C–H stretches of the bromomethyl radical with 2 quanta

In the bromomethyl radical (SMILES [CH2]Br), take 2 C–H bonds that share their C atom, and no other motion. With Δrᵢ a bond's extension and Morse parameters a = 1.92 Å⁻¹, let xᵢ = aᵢΔrᵢ ∈ ℝ, pᵢ = −i∂/∂xᵢ and yᵢ = 1 − exp(−xᵢ). Masses, angles and B3LYP/def2-TZVPP force constants, rounded, give in cm⁻¹

H = 66.8(p₁² + p₂²) − 5.87p₁p₂ + 39800(y₁² + y₂²) − 240y₁y₂.

With eigenvalues E₀ ≤ E₁ ≤ … counted by multiplicity, enclose the cluster E₃ to E₅, in which the bonds share 2 quanta. All claims are about this model, not about experiment.

Bounds, including derived ones and the highest Ritz value, are rounded outwards (lower ones down, upper ones up), and the fraction paid for each cross term is rounded up. Percentages come from the printed numbers.

Uncoupled, the Morse levels are 3261.067(v + ½) − 66.8(v + ½)². In products of those states the cluster's diagonal energies are 9348.5 for |20⟩, |02⟩; 9481.7 for |11⟩. Moving one quantum gives elements such as ⟨20|H|11⟩ = −98.3; for harmonic bonds 1 and 2 with a single quantum it would be −2.935·24.41 − 120/24.41 = −76.6, where 24.41 is √(39800/66.8). The eigenvalues of this block are the usual local-mode estimate, and are not bounds.

To count levels, pay for each cross term out of its two squares (2|ab| ≤ a² + b²). That leaves 0.956 of the pᵢ² terms and 0.996 of the yᵢ² terms, so H is at least a sum of Morse oscillators with levels 3182.133(v + ½) − 63.8608(v + ½)². It gives E₃ ≥ 9131.3, which is 125 too low. But it has just 6 states with at most 2 quanta, and the lowest of the others, |03⟩, proves E₆ ≥ 11930.2.

That is 2361 above the highest Ritz value in those 6 products, 9568.90, so Temple's inequality, with that Ritz vector's variance, gives E₅ ≥ 9562.82. For the other levels it would divide by spacings inside the cluster. Lehmann's method needs only the outer gap: if (H − λ)(H − 11930.2) is negative on a j-dimensional space, then E_(6−j) > λ. The table gives the distance between Lehmann's and Ritz's bounds before rounding, for three levels and for the widest in the cluster, which is also given relative to the cluster's spread of 310.

quanta in the basis | functions | E₀ | E₃ | E₅ | widest | widest/spread | time
≤ 2 | 6 | 0.039 | 5.1 | 6.1 | 6.1 | 2.0% | 20 ms
≤ 4 | 15 | 0.00023 | 0.92 | 0.33 | 0.92 | 0.30% | 30 ms
≤ 6 | 28 | 3.5×10⁻⁶ | 0.010 | 0.0055 | 0.010 | 0.0032% | 40 ms
≤ 8 | 45 | 1.7×10⁻⁷ | 0.00021 | 0.00015 | 0.00023 | 7.4×10⁻⁵% | 50 ms

The best enclosures are 3226.90194 ≤ E₀ ≤ 3226.90195 and the following. The last column is the Ritz state's weight on products with all quanta in one bond, uncertified.

level | enclosure | block's eigenvalue | which is | weight
E₃ | [9256.79543, 9256.79566] | 9258.84 | too high | 0.72
E₄ | [9349.29935, 9349.29959] | 9351.43 | too high | 1.00
E₅ | [9566.39206, 9566.39222] | 9568.42 | too high | 0.28

The same calculation encloses the lower clusters. The lowest 2 levels of a cluster span [143.81, 143.82] with 1 quantum and [92.503, 92.505] with 2. So for these C–H bonds the span provably shrinks from 1 to 2 quanta.

Gaps and ratios use the printed bounds unless stated. Intermediate decimals and uncertified values are each rounded from full precision.